The equation of state of the Kondo lattice model on a chain with triangles, four-rings and three sites per cell

Spin-½ electrons move on an infinite one-dimensional lattice with sites A, B and C in each cell. Each site i also has a localized spin ½, labelled i′. Each cell's bonds, with the far end's cell offset in brackets, are of four types:
  α: A–B
  β: A–C, C–A(1)
  γ: A–A(1)
  δ: B–B(1)
Coordination numbers are 5 for A, 3 for B, and 2 for C.

  H = −Σ_bonds t T_ij + Σ_sites J_K S_i·S_i′,

with T_ij = Σ_σ (c†_iσ c_jσ + h.c.), n_i = n_i↑ + n_i↓ and S_i the spin at i. Here t = 1 and J_K = −2. Let e(n) be the ground-state energy per site at n electrons per site. What do bounds on it prove about the chemical potential, the charge gap at n = 5/3 and phase separation?

Bounds are rounded outwards (lower ones down, upper ones up), the lines' intercepts down and trial values Φ up; a tiny safety margin can shift even round values. Percentages come from the printed numbers.

Lower bounds come from Anderson's argument. In a symmetry-averaged state equivalent terms have equal means, so one cell of H − μ Σ n_i has the same mean as any cluster operator h with the same total coefficient for each type of term. That mean is at least the lowest level of h over all particle numbers, or the sum of these if several clusters share h. The coefficients are optimized on the sites A0 C0 A1 (I) and A0 B0 B1 (II), and then on A0 B0 C0 A1 B1, in 0.9 s a point. Sites are named by position, so B1 is site B of cell 1. Upper bounds are from matrix-product states of bond dimension up to 56. The gap between the two is given relative to the energy that the upper bound gains over uncorrelated sites, filled at random so as to minimize just the on-site terms.

At n = 5/3, with sites numbered from 1 as listed, the coefficients on three sites, at μ = 2.82, round to
  h on I = −2(T_12 + T_23)/2 − T_13 − 0.27(S_1·S_1′ + S_3·S_3′)/2 − 2 S_2·S_2′ − 1.94(n_1 + n_3)/2 − 2.82 n_2.
  h on II = −T_12 − T_23 − 1.73 S_1·S_1′ − 1.69 S_2·S_2′ − 0.31 S_3·S_3′ − 0.88 n_1 − 2.04 n_2 − 0.78 n_3.
With 0, 1, 2, … electrons the lowest levels are about 0.00, −4.22, −7.84, −8.88, −9.585, −9.584, −9.52 on I; 0.00, −3.35, −6.10, −7.16, −7.824, −7.822, −7.40 on II. The proved minima give e ≥ [−9.5850 − 7.8240 + 2.82 × 5]/3 = −1.103.

The table's other lower bounds, including all those on 5 sites, come from separate certificates that are not shown. Unless stated otherwise, what follows uses the better lower bound in each row. Each certificate holds at every density, as a line of slope μ below e(n).
n | lower bound, 3 sites | lower bound, 5 sites | upper bound | uncorrelated sites | gap | the better bound's line
1/6 | −0.697 | −0.697 | −0.617 | −0.083 | 15% | −0.001 − 4.181n
1/3 | −1.345 | −1.289 | −1.044 | −0.167 | 28% | −0.131 − 3.474n
2/3 | −2.308 | −1.971 | −1.507 | −0.333 | 40% | −0.997 − 1.461n
1 | −2.198 | −1.980 | −1.638 | −0.500 | 30% | −3.003 + 1.023n
4/3 | −1.807 | −1.617 | −1.416 | −0.333 | 19% | −3.297 + 1.26n
5/3 | −1.103 | −1.064 | −0.895 | −0.167 | 23% | −5.861 + 2.878n
11/6 | −0.584 | −0.584 | −0.515 | −0.083 | 16% | −7.001 + 3.5n
Exactly, e(0) = 0 and e(2) = 0.

Since e is convex, its slopes on either side of n lie between those of any chords to a lower and a higher density. The best chords give:
  n = 1/6: μ ≥ (−0.697 − 0)/(1/6) ≥ −4.19 and μ ≤ (−1.044 + 0.697)/(1/6) ≤ −2.08
  n = 1/3: μ ≥ (−1.289 − 0)/(1/3) ≥ −3.87 and μ ≤ (−1.507 + 1.289)/(1/3) ≤ −0.65
  n = 2/3: μ ≥ (−1.971 + 0.617)/0.5 ≥ −2.71 and μ ≤ (−1.416 + 1.971)/(2/3) ≤ 0.84
  n = 1: μ ≥ (−1.980 + 1.044)/(2/3) ≥ −1.41 and μ ≤ (−0.895 + 1.980)/(2/3) ≤ 1.63
  n = 4/3: μ ≥ (−1.617 + 1.638)/(1/3) ≥ 0.06 and μ ≤ (−0.895 + 1.617)/(1/3) ≤ 2.17
  n = 5/3: μ ≥ (−1.064 + 1.416)/(1/3) ≥ 1.05 and μ ≤ (0 + 1.064)/(1/3) ≤ 3.20
  n = 11/6: μ ≥ (−0.584 + 0.895)/(1/6) ≥ 1.86 and μ ≤ (0 + 0.584)/(1/6) ≤ 3.51
The charge gap at n = 5/3, the jump of the slope, is at most 3.20 − 1.05 = 2.15. Chords cannot show that it is positive.

If two densities coexist, e is linear between them. That rules out these pairs, and any that enclose them:
  0 and 2/3: mixed with weights 3/4 and 1/4, they have energy at least −0.493, but e(1/6) ≤ −0.617;
  1/6 and 1: mixed with weights 4/5 and 1/5, they have energy at least −0.954, but e(1/3) ≤ −1.044;
  1/3 and 4/3: mixed with weights 1/3 and 2/3, they have energy at least −1.508, but e(1) ≤ −1.638;
  2/3 and 5/3: mixed with weights 1/3 and 2/3, they have energy at least −1.367, but e(4/3) ≤ −1.416;
  1 and 11/6: mixed with weights 1/5 and 4/5, they have energy at least −0.864, but e(5/3) ≤ −0.895;
  4/3 and 2: mixed with weights 1/4 and 3/4, they have energy at least −0.405, but e(11/6) ≤ −0.515.

At a given μ the density minimizes e − μn. A line a + sn and a trial value Φ of e − μn then require a + (s − μ)n ≤ Φ.
  At μ = −2.5 the state with n = 1/3 reaches −0.210, so n ≥ (−0.210 + 0.001)/(−4.181 + 2.5) ≥ 0.12 and n ≤ (−0.210 + 0.997)/(−1.461 + 2.5) ≤ 0.76.
  At μ = −1 the state with n = 2/3 reaches −0.840, so n ≥ (−0.840 + 0.131)/(−3.474 + 1) ≥ 0.28 and n ≤ (−0.840 + 3.003)/(1.023 + 1) ≤ 1.07.
  At μ = 0.5 the state with n = 1 reaches −2.138, so n ≥ (−2.138 + 0.997)/(−1.461 − 0.5) ≥ 0.58 and n ≤ (−2.138 + 3.297)/(1.26 − 0.5) ≤ 1.53.
  At μ = 2 the state with n = 5/3 reaches −4.228, so n ≥ (−4.228 + 3.297)/(1.26 − 2) ≥ 1.25 and n ≤ (−4.228 + 7.001)/(3.5 − 2) ≤ 1.85.